From D towards DQG, one inequality at a time: LiNH with Li–N–H at 105°, (3e, 5o)

The model geometry is linear, with these bond lengths in Å: Li–N 1.68; N–H 1.02. From there the angle Li–N–H is set to 105°. H is the Coulomb Hamiltonian of 3 electrons in the 5 natural orbitals of a ²A″ CASSCF/cc-pVDZ solution, with 4 inner orbitals (4 a′) kept full. This finite model is defined by its integrals in double precision, and its lower bounds say nothing about the continuum.

Orbitals (Cs labels; main atomic weights; outer means beyond the valence shells):
1 (a′): on N; N 2p 56%, N 2s 39%
2 (a″): N 2pπ
3 (a′): outer
4 (a″): partly outer
5 (a′): partly outer N d

The determinant Φ with occupations |21000⟩ and unpaired spins up lies at −62.4094 hartree. E is H's lowest doublet eigenvalue, in millihartree (mEh) from there, and −E will be called the correlation energy. Starting from the D lower bound, how much does each short violated inequality of type Q or G buy?

Energy bounds are rounded outwards (lower ones down, upper ones up). The gaps and percentages that follow come from the printed numbers.

⟨H⟩ is linear in the one- and two-electron density matrices (the moments), so its minimum under conditions that every state obeys is a lower bound, here certified in interval arithmetic. The minimizing moments are called the optimum. With annihilators a, occupations n = a†a and their total N, ⟨B†B⟩ ≥ 0 for any linear combination B of monomials aa (D), a†a† (Q) or a†a (G). With S_z = S = 1/2, the sum rules are ⟨X(N↑ − 2)⟩ = ⟨X(N↓ − 1)⟩ = ⟨XS₊⟩ = 0 for X = 1 or a†a.

Full CI (20 ²A″ functions) gives a state Ψ with the leading weights |21000⟩ 0.984, |01200⟩ 0.0056, |10110⟩ 0.0044, |11001⟩ 0.0019, |02010⟩ 0.0017, |01020⟩ 0.00076 and occupations 1.975, 0.997, 0.016, 0.008, 0.004. Ψ proves E ≤ −30.4108 and is numerically exact, so a lower bound's gap to that is its own slack. D gives E ≥ −85.4, a gap of 181% of the correlation energy, and DQG gives E ≥ −30.5611 (0.49%, in 0.06 s). Each step below finds a few monomials that expose a violation in the last optimum, imposes the condition on all their combinations (a small block of its matrix), and minimizes again. Progress is given as a share of the way from D to DQG. Moments are uncertified, and those of the D optimum include the occupations 1.850, 1.100, 0.025, 0.020, 0.004.

Step 1. The optimum violates G on orbitals 1 [on N] and 2 [N 2pπ]. Take B₁ = a†₁↓a₂↓ and B₂ = a†₂↑a₁↑.
rounded mean of | Ψ | D
B₁†B₁ = (1−n₁↓)n₂↓ = n₂↓ − n₁↓n₂↓ | 0.003 | 0.115
B₂†B₂ = n₁↑(1−n₂↑) = n₁↑ − n₁↑n₂↑ | 0.005 | 0.002
B₁†B₂ = a†₂↓a₁↓a†₂↑a₁↑ = a†₂↑a†₂↓a₁↓a₁↑ | 0.000 | −0.450
In the last column the cross term's size exceeds the Cauchy–Schwarz limit √(0.115×0.002) = 0.015. For B = B₁ + B₂, ⟨B†B⟩ = 0.115 + 0.002 − 2×0.450 = −0.783, against 0.008 in Ψ. Then E ≥ −59.2, up by 26.2, and 48% of the way.

Step 2. The optimum violates G on orbitals 1 [on N], 2 [N 2pπ] and 4 [partly outer]. Take B₁ = a†₁↑a₄↓ and B₂ = a†₂↑a₁↓.
rounded mean of | Ψ | after step 1
B₁†B₁ = (1−n₁↑)n₄↓ = n₄↓ − n₁↑n₄↓ | 0.001 | 0.005
B₂†B₂ = n₁↓(1−n₂↑) = n₁↓ − n₁↓n₂↑ | 0.002 | −0.015
B₁†B₂ = a†₄↓a₁↑a†₂↑a₁↓ = −a†₂↑a†₄↓a₁↓a₁↑ | 0.000 | −0.086
The last column's −0.015 for B₂ is already impossible, and the cross term makes it worse. For B = B₁ + B₂, ⟨B†B⟩ = 0.005 − 0.015 − 2×0.086 = −0.182, against 0.003 in Ψ. Then E ≥ −54.2, up by 5.0, and 57% of the way.

Step 3. The optimum violates G on orbitals 1 [on N], 2 [N 2pπ], 3 [outer] and 4 [partly outer]. Take B₁ = a†₄↑a₂↑, B₂ = a†₃↓a₁↓ and B₃ = a†₁↑a₃↑.
rounded mean of | Ψ | after step 2
B₁†B₁ = n₂↑(1−n₄↑) = n₂↑ − n₂↑n₄↑ | 0.991 | 0.979
B₂†B₂ = n₁↓(1−n₃↓) = n₁↓ − n₁↓n₃↓ | 0.986 | 0.976
B₃†B₃ = (1−n₁↑)n₃↑ = n₃↑ − n₁↑n₃↑ | 0.007 | 0.015
B₁†B₂ = a†₂↑a₄↑a†₃↓a₁↓ = −a†₂↑a†₃↓a₄↑a₁↓ | −0.003 | 0.001
B₁†B₃ = a†₂↑a₄↑a†₁↑a₃↑ = a†₁↑a†₂↑a₄↑a₃↑ | 0.037 | 0.120
B₂†B₃ = a†₁↓a₃↓a†₁↑a₃↑ = a†₁↑a†₁↓a₃↓a₃↑ | −0.074 | −0.124
For B = B₁ − B₂ − 6B₃, the last column gives ⟨B†B⟩ = 0.979 + 0.976 + 36×0.015 − 2×0.001 − 12×0.120 − 12×0.124 = −0.435, against 0.903 in Ψ. Then E ≥ −47.0, up by 7.2, and 70% of the way.

Step 4. The optimum violates G on orbitals 1 [on N] and 2 [N 2pπ]. Take B₁ = a†₁↑a₂↓ and B₂ = a†₂↑a₁↓.
rounded mean of | Ψ | after step 3
B₁†B₁ = (1−n₁↑)n₂↓ = n₂↓ − n₁↑n₂↓ | 0.002 | 0.003
B₂†B₂ = n₁↓(1−n₂↑) = n₁↓ − n₁↓n₂↑ | 0.002 | 0.000
B₁†B₂ = a†₂↓a₁↑a†₂↑a₁↓ = −a†₂↑a†₂↓a₁↓a₁↑ | 0.000 | 0.012
In the last column B₂ has a mean square of about zero, which by Cauchy–Schwarz leaves no room for such a cross term. For B = B₁ − B₂, ⟨B†B⟩ = 0.003 + 0.000 − 2×0.012 = −0.021, against 0.004 in Ψ. Then E ≥ −46.3, up by 0.7, and 71% of the way.

Step 5. The optimum violates G on orbitals 1 [on N], 2 [N 2pπ], 3 [outer] and 4 [partly outer]. Take B₁ = a†₃↓a₁↓, B₂ = a†₁↑a₃↑ and B₃ = a†₂↑a₄↑.
rounded mean of | Ψ | after step 4
B₁†B₁ = n₁↓(1−n₃↓) = n₁↓ − n₁↓n₃↓ | 0.986 | 0.976
B₂†B₂ = (1−n₁↑)n₃↑ = n₃↑ − n₁↑n₃↑ | 0.007 | 0.015
B₃†B₃ = (1−n₂↑)n₄↑ = n₄↑ − n₂↑n₄↑ | 0.004 | 0.014
B₁†B₂ = a†₁↓a₃↓a†₁↑a₃↑ = a†₁↑a†₁↓a₃↓a₃↑ | −0.074 | −0.098
B₁†B₃ = a†₁↓a₃↓a†₂↑a₄↑ = a†₁↓a†₂↑a₄↑a₃↓ | 0.052 | 0.087
B₂†B₃ = a†₃↑a₁↑a†₂↑a₄↑ = −a†₂↑a†₃↑a₄↑a₁↑ | −0.004 | 0.006
For B = B₁ + 4B₂ − 4B₃, the last column gives ⟨B†B⟩ = 0.976 + 16×0.015 + 16×0.014 − 8×0.098 − 8×0.087 − 32×0.006 = −0.232, against 0.282 in Ψ. Then E ≥ −45.7, up by 0.6, and 72% of the way.

Step 6. The optimum violates G on orbitals 1 [on N], 2 [N 2pπ], 3 [outer] and 4 [partly outer]. Take B₁ = a†₄↑a₂↑, B₂ = a†₃↑a₁↑ and B₃ = a†₁↓a₃↓.
rounded mean of | Ψ | after step 5
B₁†B₁ = n₂↑(1−n₄↑) = n₂↑ − n₂↑n₄↑ | 0.991 | 0.987
B₂†B₂ = n₁↑(1−n₃↑) = n₁↑ − n₁↑n₃↑ | 0.989 | 0.980
B₃†B₃ = (1−n₁↓)n₃↓ = n₃↓ − n₁↓n₃↓ | 0.009 | 0.009
B₁†B₂ = a†₂↑a₄↑a†₃↑a₁↑ = −a†₂↑a†₃↑a₄↑a₁↑ | −0.004 | −0.002
B₁†B₃ = a†₂↑a₄↑a†₁↓a₃↓ = a†₁↓a†₂↑a₄↑a₃↓ | 0.052 | 0.082
B₂†B₃ = a†₁↑a₃↑a†₁↓a₃↓ = a†₁↑a†₁↓a₃↓a₃↑ | −0.074 | −0.094
For B = B₁ − B₂ − 8B₃, the last column gives ⟨B†B⟩ = 0.987 + 0.980 + 64×0.009 + 2×0.002 − 16×0.082 − 16×0.094 = −0.269, against 0.548 in Ψ. Then E ≥ −43.6, up by 2.1, and 76% of the way.

Step 7. The optimum violates G on orbitals 1 [on N], 2 [N 2pπ] and 3 [outer]. Take B₁ = a†₂↑a₃↓ and B₂ = a†₂↑a₁↓.
rounded mean of | Ψ | after step 6
B₁†B₁ = (1−n₂↑)n₃↓ = n₃↓ − n₂↑n₃↓ | 0.003 | 0.002
B₂†B₂ = n₁↓(1−n₂↑) = n₁↓ − n₁↓n₂↑ | 0.002 | 0.001
B₁†B₂ = (1 − n₂↑)a†₃↓a₁↓ | 0.000 | −0.016
In the last column the cross term's size exceeds the Cauchy–Schwarz limit √(0.002×0.001) = 0.001. For B = B₁ + B₂, ⟨B†B⟩ = 0.002 + 0.001 − 2×0.016 = −0.029, against 0.005 in Ψ. Then E ≥ −42.1, up by 1.5, and 79% of the way.

Step 8. The optimum violates G on orbitals 1 [on N], 2 [N 2pπ], 3 [outer] and 4 [partly outer]. Take B₁ = a†₃↑a₁↑, B₂ = a†₁↓a₃↓ and B₃ = a†₂↑a₄↑.
rounded mean of | Ψ | after step 7
B₁†B₁ = n₁↑(1−n₃↑) = n₁↑ − n₁↑n₃↑ | 0.9887 | 0.9829
B₂†B₂ = (1−n₁↓)n₃↓ = n₃↓ − n₁↓n₃↓ | 0.0085 | 0.0104
B₃†B₃ = (1−n₂↑)n₄↑ = n₄↑ − n₂↑n₄↑ | 0.0044 | 0.0099
B₁†B₂ = a†₁↑a₃↑a†₁↓a₃↓ = a†₁↑a†₁↓a₃↓a₃↑ | −0.0743 | −0.0812
B₁†B₃ = a†₁↑a₃↑a†₂↑a₄↑ = a†₁↑a†₂↑a₄↑a₃↑ | 0.0369 | 0.0784
B₂†B₃ = a†₃↓a₁↓a†₂↑a₄↑ = −a†₂↑a†₃↓a₄↑a₁↓ | −0.0029 | 0.0012
For B = B₁ + 5B₂ − 5B₃, the last column gives ⟨B†B⟩ = 0.9829 + 25×0.0104 + 25×0.0099 − 10×0.0812 − 10×0.0784 − 50×0.0012 = −0.1656, against 0.3442 in Ψ. Then E ≥ −41.7, up by 0.4, and 80% of the way.

Step 9. The optimum violates G on orbital 1 [on N]. For B = a†₁↑a₁↓, B†B = (1−n₁↑)n₁↓ = n₁↓ − n₁↑n₁↓ has the mean 0.002 in Ψ, but −0.002 in that optimum. Then E ≥ −41.6, up by 0.1, and 80% of the way.

Step 10. The optimum violates G on orbitals 1 [on N], 2 [N 2pπ], 3 [outer] and 4 [partly outer]. Take B₁ = a†₄↑a₁↓ and B₂ = a†₂↑a₃↓.
rounded mean of | Ψ | after step 9
B₁†B₁ = n₁↓(1−n₄↑) = n₁↓ − n₁↓n₄↑ | 0.9843 | 0.9777
B₂†B₂ = (1−n₂↑)n₃↓ = n₃↓ − n₂↑n₃↓ | 0.0028 | 0.0022
B₁†B₂ = a†₁↓a₄↑a†₂↑a₃↓ = −a†₁↓a†₂↑a₄↑a₃↓ | −0.0522 | −0.0651
In the last column the cross term's size exceeds the Cauchy–Schwarz limit √(0.9777×0.0022) = 0.0464. For B = B₁ + 11B₂, ⟨B†B⟩ = 0.9777 + 121×0.0022 − 22×0.0651 = −0.1883, against 0.1747 in Ψ. Then E ≥ −41.6, with no visible gain.

Some later steps, taken in the same way:
step | type | the block's lowest eigenvalue | E ≥ | of the way | gap over −E
15 | G | −0.0020 | −40.1 | 83% | 32%
20 | G | −0.00093 | −39.7 | 83% | 31%
30 | G | −0.00031 | −39.4 | 84% | 30%
40 | G | −0.000024 | −39.3 | 84% | 29%

At step 10, withdrawing the block of step 1, 2, 3, 4, 5, 6, 7, 8, 9 or 10 would cost under 0.1, 4.7, 2.0, 0.1, 0.2, 2.7, 0.7, 0.5, 0.1 or under 0.1 mEh. After step 40, the whole matrix still has an eigenvalue of −0.014 in G.